An infinite saturated zigzag polymer of PbH₂, with a cell of 9.2 bohr and model ions

The chain runs along x with period a = 9.2 bohr, and each cell holds Pb at (0, 1.5, 0), (1/2, −1.5, 0) and H at (0, 3.55, 2.7), (0, 3.55, −2.7), (1/2, −3.55, 2.7), (1/2, −3.55, −2.7), given as (x/a, y, z) with y and z in bohr. The atoms are clamped model ions, with Z = 4, r_c = 1.15 for Pb, and Z = 1, r_c = 0 for H (a bare nucleus). They repel as point charges, and attract an electron by −Z[erf(2r/r_c + 2) + erf(2r/r_c − 2)]/2r. Electrons, N = 12 per cell, move in all of three-dimensional space with kinetic energy p²/2 and repulsion 1/r (atomic units). Bound the ground-state energy per cell, e, in the limit of long periodic supercells. Then do the same for a second geometry (doubly bridged ribbon), with N = 6. That chain runs along x with period a = 6.4 bohr, and each cell holds Pb at (0, 0, 0) and H at ±(1/2, 3.1, 0), given as (x/a, y, z) with y and z in bohr.

Bounds are rounded outwards (lower ones down, upper ones up). Gaps, percentages and bounds on energy differences come from the printed numbers.

From below. Replace the repulsion by erf(r/s)/r with s = 2.1, which is smaller and has a positive Fourier transform. Its energy then lies above its tangent at any reference charge (Onsager). Neutralize each ion by Gaussian clouds ∝ exp(−r²/w²), with the charges Pb 2.3 (w = 2.3) + 1.7 (w = 2.4); H 0.6 (w = 0.66) + 0.4 (w = 1.3). The electrons become independent, and a cloud of charge q adds q erf(r/√(w² + s²))/r to its ion's potential, which makes it short-ranged:

r | 0.6 | 1 | 3 | 4 | 6
Pb | 0.83 | −0.036 | −0.24 | −0.072 | −0.0047
H | −1.2 | −0.54 | −0.022 | −0.0037 | ≈ 0

The constants per cell are −N/(s√π) = −3.224 for the electrons' self-energy, −5.510 for the clouds', and 0.974 from the leftover repulsions Σqq′ erfc(d/√(w² + w′² + s²))/d between sites at distance d. They come from these pairs, at unrounded d:

pair | d | number per cell | energy
Pb–H | 3.390 | 4 | 0.685
Pb–Pb | 5.492 | 2 | 0.278
Pb–H | 7.345 | 8 | 0.007
others | – | – | 0.004

Neumann walls can only lower the levels, so cut space at a centred tube of cross-section 16 × 14. Outside it the potential exceeds −0.0061, so nothing there lies below the Fermi level, −0.165. Each screened ion's potential is negative from the walls on, so adding its mirror images lowers the potential inside and makes it periodic. Those bands are certified with 4346 cosine and plane waves, where a Schur complement for the others costs 0.47, and on 16 k-points, where concavity in k costs 0.0027. With both allowances they sum to at least −3.914, and the occupied ones, with all but the farthest waves' part of that complement, are:

band | parity | near k = 0 | sampled range | electrons | energy
1 | even in z | −0.437 | −0.437 to −0.413 | 2 | −0.854
2 | even in z | −0.383 | −0.407 to −0.383 | 2 | −0.784
3 | odd in z | −0.307 | −0.309 to −0.305 | 2 | −0.613
4 | odd in z | −0.299 | −0.306 to −0.299 | 2 | −0.605
5 | even in z | −0.245 | −0.246 to −0.244 | 2 | −0.490
6 | even in z | −0.165 | −0.235 to −0.165 | 2 | −0.407
The energies total −3.753. Concavity, the farthest waves and rounding take off another 0.161.

From above. Take Bloch orbitals that vanish on the walls (3822 waves, periodic parts frozen around each of 6 k-points). Confining the electric field to the tube can only raise its energy (Thomson), which bounds the electrostatics by an Ewald sum over mirror images, whose cores only repel. The freezing damps exchange at separation r by no more than a factor 1 − (r/30)², and what lies beyond is negative and dropped.

trial state | kinetic | ions and Hartree ≤ | exchange ≤ | e ≤ | time
unpolarized | 3.943 | −9.839 | −2.946 | −8.84 | 3 s

The lower bound depends on the clouds as follows, each with its own s. The sums list the three constants in the order above, and gaps are relative to the trial state's exchange energy.

clouds | s | constants + bands | e ≥ | gap to −8.84, over 2.946 | time
points (w = 0) | 2.9 | −2.335 − 7.004 + 0.512 − 3.842 | −12.67 | 130% | 22 s
Pb 4 (w = 2.3); H 1 (w = 0.92) | 2.1 | −3.224 − 5.577 + 0.931 − 3.805 | −11.68 | 96% | 22 s
Pb 2.3 (w = 2.3) + 1.7 (w = 2.4); H 0.6 (w = 0.66) + 0.4 (w = 1.3) | 2.1 | −3.224 − 5.510 + 0.974 − 3.914 | −11.68 | 96% | 23 s

At fixed clouds, s trades two losses, measured here in the best trial state: the dropped repulsion erfc(r/s)/r, mirror images included, and the energy of the density's fluctuations about its mean.

s | dropped repulsion | fluctuations | constants + bands | e ≥
0.95 | 0.285 | 4.44 | −7.127 − 6.646 + 0.504 − 1.000 | −14.27
1.5 | 0.650 | 2.11 | −4.514 − 6.095 + 0.683 − 2.162 | −12.09
2.1 | 1.17 | 1.12 | −3.224 − 5.510 + 0.974 − 3.914 | −11.68
2.6 | 1.68 | 0.727 | −2.604 − 5.058 + 1.290 − 5.490 | −11.87
3.2 | 2.38 | 0.465 | −2.116 − 4.569 + 1.746 − 7.451 | −12.39

The walls can also be moved in. The spreads are the electrons' uncertified rms y and z.

tube | potential outside ≥ | e ≥ (Neumann) | spread | e ≤ (Dirichlet) | spread
13 × 11 | −0.082 | −11.73 | 2.90, 2.19 | −8.75 | 2.74, 2.06
14 × 12 | −0.036 | −11.69 | 2.87, 2.16 | −8.80 | 2.77, 2.10
16 × 14 | −0.0061 | −11.68 | 2.85, 2.14 | −8.84 | 2.80, 2.13

So −11.68 ≤ e ≤ −8.84, a gap of 0.237 per electron. Per cell it is 96% of the trial exchange energy and 32% of the upper bound's size. Narrowing the tube to 13 × 11 costs 0.05 below and 0.09 above. At s = 2.1 the two losses make up 41.2% and 39.4% of the gap, and the band sum's allowances 16.6%, which leaves 2.8% for the rest.

The second chain. With s = 2.2 and the clouds Pb 4 (w = 2.4); H 1 (w = 0.86), the pair terms include 0.220 from 4 Pb–H at 4.455 and 0.063 from 1 Pb–Pb at 6.400. In a tube of 15 × 12, the floor outside is −0.0065 and the bands fill to −0.107:

band | parity | near k = 0 | sampled range | electrons | energy
1 | even in y, even in z | −0.400 | −0.400 to −0.293 | 2 | −0.725
2 | even in y, even in z | −0.105 | −0.280 to −0.105 | 1.66 | −0.309
3 | odd in y, even in z | −0.263 | −0.263 to −0.206 | 2 | −0.476
4 | even in y, odd in z | −0.108 | −0.108 to −0.039 | 0.34 | −0.037
The energies total −1.547. Concavity, the farthest waves and rounding take off another 0.013.

trial state | kinetic | ions and Hartree ≤ | exchange ≤ | e ≤ | time
unpolarized | 1.871 | −4.818 | −1.322 | −4.26 | 3 s

clouds | s | constants + bands | e ≥ | gap to −4.26, over 1.322 | time
points (w = 0) | 3 | −1.128 − 3.385 + 0.136 − 1.588 | −5.97 | 129% | 12 s
Pb 4 (w = 2.4); H 1 (w = 0.86) | 2.2 | −1.539 − 2.681 + 0.283 − 1.560 | −5.50 | 94% | 12 s
Pb 4 (w = 2.4); H 0.6 (w = 0.65) + 0.4 (w = 1.1) | 2.2 | −1.539 − 2.682 + 0.284 − 1.559 | −5.50 | 94% | 12 s

s | dropped repulsion | fluctuations | constants + bands | e ≥
0.99 | 0.129 | 2.22 | −3.419 − 3.273 + 0.102 − 0.305 | −6.90
1.5 | 0.278 | 1.16 | −2.257 − 3.017 + 0.156 − 0.696 | −5.82
2.2 | 0.556 | 0.594 | −1.539 − 2.681 + 0.283 − 1.560 | −5.50
2.8 | 0.852 | 0.377 | −1.209 − 2.421 + 0.446 − 2.429 | −5.62
3.3 | 1.13 | 0.273 | −1.026 − 2.228 + 0.616 − 3.192 | −5.83

tube | potential outside ≥ | e ≥ (Neumann) | spread | e ≤ (Dirichlet) | spread
11 × 8 | −0.095 | −5.60 | 2.45, 1.42 | −4.13 | 2.24, 1.26
13 × 10 | −0.027 | −5.52 | 2.43, 1.35 | −4.24 | 2.34, 1.35
15 × 12 | −0.0065 | −5.50 | 2.41, 1.33 | −4.26 | 2.38, 1.40

So −5.50 ≤ e ≤ −4.26, a gap of 0.207 per electron. Per formula unit (2 in the first cell and 1 in the second), the second energy minus the first lies between −1.08 and 1.58, though the upper bounds alone differ by 0.16.